The order of the low levels of Be₃¹⁰⁺ (isosceles triangle with apex angle 90°, R = 0.4 bohr)

Two electrons move in the continuum around fixed nuclei: Be(1) and Be(3) are each a distance R from Be(2), at an angle of 90°, where R = 0.4. In atomic units Ĥ = h₁ + h₂ + 1/r₁₂, with h = −∇²/2 − 4/r_Be(1) − 4/r_Be(2) − 4/r_Be(3). Energies omit the nuclear repulsion, 2·16/0.4 + 16/0.5657 ≈ 108.284. The point group is C2v, with Be(1) at (0, 0.28, −0.09), Be(2) at (0, 0, 0.19) and Be(3) at (0, −0.28, −0.09). Levels are numbered 1¹A₁, 2¹A₁, … in each sector. How much of their order can be proved?

Bounds are rounded outwards (lower ones down, upper ones up). Gaps come from the printed numbers.

The states of h below −3.34 are counted by the eigenvalues above 1 of its Birman–Schwinger kernel. Expanding that in 1950 Sturmians, with a bound on the rest, shows that eigenvalue number 31 is at most 0.96, so there are only 30: 13×a₁ + 7×b₂ + 7×b₁ + 3×a₂. Gaussian orbitals |i⟩ approximate those, and 5×a₁ + 2×b₂ + a₂ + 2×b₁ more allow for correlation. Bounds on their residuals prove h ≥ Σ eᵢ|i⟩⟨i| − 3.34(1 − P), where P projects on all 40. These are the main ones used below, with their radius about the centre of charge, their mean inverse distance from each kind of centre (which shows where they sit) and their e:

orbital | √⟨r²⟩ | ⟨1/r_Be(1)⟩ | ⟨1/r_Be(2)⟩ | e
1a₁ | 0.336 | 3.15 | 4.09 | −29.475
1b₂ | 0.473 | 3.33 | 2.29 | −19.449
2a₁ | 0.513 | 2.32 | 3.14 | −16.414
1b₁ | 0.613 | 1.83 | 2.00 | −13.564
3a₁ | 0.86 | 1.46 | 1.72 | −11.102
4a₁ | 0.86 | 1.64 | 1.44 | −8.881
2b₂ | 0.93 | 1.43 | 1.42 | −8.482
1a₂ | 0.95 | 1.31 | 1.25 | −7.923
3b₂ | 1.1 | 1.28 | 1.13 | −7.892

Without repulsion a configuration has its bare energy, the sum of its e. A state with an electron outside P is only known to lie above −29.475 − 3.34 = −32.815, a ceiling on every bound from these orbitals. Bazley's projection restores part of the repulsion: by Cauchy–Schwarz, 1/r₁₂ is at least the operator that is (Q r₁₂ Q)⁻¹ on a set Q of configurations and 0 elsewhere, so that replacement lowers every level. Here Q holds all 1600 products, and the true Ĥ in the same space gives upper bounds (35 s). Each gap is relative to the level's distance below the one-electron ion at −29.455.

level | leading configuration (uncertified) | its bare energy | lower | upper | gap
1¹A₁ | (1a₁)² over 99% | −29.475 − 29.475 = −58.950 | −56.197 | −55.986 | 0.80%
1³B₂ | 1a₁ 1b₂ over 99% | −29.475 − 19.449 = −48.924 | −47.131 | −47.058 | 0.41%
1¹B₂ | 1a₁ 1b₂ 99% | −29.475 − 19.449 = −48.924 | −46.282 | −46.029 | 1.5%
1³A₁ | 1a₁ 2a₁ over 99% | −29.475 − 16.414 = −45.889 | −44.097 | −44.031 | 0.45%
2¹A₁ | 1a₁ 2a₁ 98% | −29.475 − 16.414 = −45.889 | −43.461 | −43.251 | 1.5%
1³B₁ | 1a₁ 1b₁ over 99% | −29.475 − 13.564 = −43.039 | −41.402 | −41.349 | 0.45%
1¹B₁ | 1a₁ 1b₁ 99% | −29.475 − 13.564 = −43.039 | −41.092 | −40.964 | 1.1%
2³A₁ | 1a₁ 3a₁ over 99% | −29.475 − 11.102 = −40.577 | −39.276 | −39.237 | 0.40%
3¹A₁ | 1a₁ 3a₁ 98% | −29.475 − 11.102 = −40.577 | −39.076 | −38.973 | 1.1%
4¹A₁ | 1a₁ 4a₁ 69% | −29.475 − 8.881 = −38.356 | −37.185 | −37.106 | 1.0%
3³A₁ | 1a₁ 4a₁ 98% | −29.475 − 8.881 = −38.356 | −37.063 | −36.987 | 1.0%
2³B₂ | 1a₁ 2b₂ 95% | −29.475 − 8.482 = −37.957 | −36.740 | −36.677 | 0.87%
2¹B₂ | 1a₁ 2b₂ 96% | −29.475 − 8.482 = −37.957 | −36.708 | −36.627 | 1.1%
5¹A₁ | (1b₂)² 68% | −19.449 − 19.449 = −38.898 | −36.591 | −36.327 | 3.8%
3³B₂ | 1a₁ 3b₂ 95% | −29.475 − 7.892 = −37.367 | −36.316 | −36.265 | 0.75%
3¹B₂ | 1a₁ 3b₂ 96% | −29.475 − 7.892 = −37.367 | −36.249 | −36.166 | 1.2%
1³A₂ | 1a₁ 1a₂ 99% | −29.475 − 7.923 = −37.398 | −36.233 | −36.167 | 0.98%
1¹A₂ | 1a₁ 1a₂ 98% | −29.475 − 7.923 = −37.398 | −36.214 | −36.135 | 1.2%

The same calculation puts every other level at −35.913 or above, so exactly 10·1 + 8·3 = 34 states lie lower, counting each level's spin and spatial degeneracy. The proved order is 1¹A₁ < 1³B₂ < 1¹B₂ < 1³A₁ < 2¹A₁ < 1³B₁ < 1¹B₁ < 2³A₁ < 3¹A₁ < 4¹A₁ < 3³A₁ < {2³B₂, 2¹B₂} < 5¹A₁ < 3³B₂ < {3¹B₂, 1³A₂, 1¹A₂}, with overlapping enclosures in braces. Repulsion puts 2¹B₂ below 5¹A₁, although 1a₁ 2b₂ starts 0.941 above (1b₂)².

Separate Temple–Lehmann bounds with correlated Gaussians narrow 1¹A₁ to [−55.9939177, −55.9938873], 1³B₂ to [−47.0613628, −47.0613101], 1¹B₂ to [−46.0410440, −46.0409467] and 2¹A₁ to [−43.2658, −43.2636].

Where one configuration makes up at least half of both a triplet and a singlet of the same symmetry, the best of these enclosures test Hund's rule. The means are those of the pure configuration in each spin:

configuration | levels | ⟨r₁₂⟩ | ⟨1/r₁₂⟩ | singlet − triplet | lower level
1a₁ 1b₂ | 1³B₂, 1¹B₂ | 0.622, 0.449 | 1.84, 2.96 | [1.0202661, 1.0204161] | triplet
1a₁ 2a₁ | 1³A₁, 2¹A₁ | 0.626, 0.498 | 1.85, 2.73 | [0.7652, 0.8334] | triplet
1a₁ 1b₁ | 1³B₁, 1¹B₁ | 0.688, 0.605 | 1.70, 2.14 | [0.257, 0.438] | triplet
1a₁ 3a₁ | 2³A₁, 3¹A₁ | 0.863, 0.841 | 1.35, 1.66 | [0.161, 0.303] | triplet
1a₁ 4a₁ | 3³A₁, 4¹A₁ | 0.866, 0.858 | 1.38, 1.51 | [−0.198, −0.043] | singlet
1a₁ 2b₂ | 2³B₂, 2¹B₂ | 0.912, 0.906 | 1.31, 1.41 | [−0.031, 0.113] | undecided
1a₁ 3b₂ | 3³B₂, 3¹B₂ | 1.10, 1.10 | 1.09, 1.21 | [0.016, 0.150] | triplet
1a₁ 1a₂ | 1³A₂, 1¹A₂ | 0.946, 0.942 | 1.25, 1.30 | [−0.047, 0.098] | undecided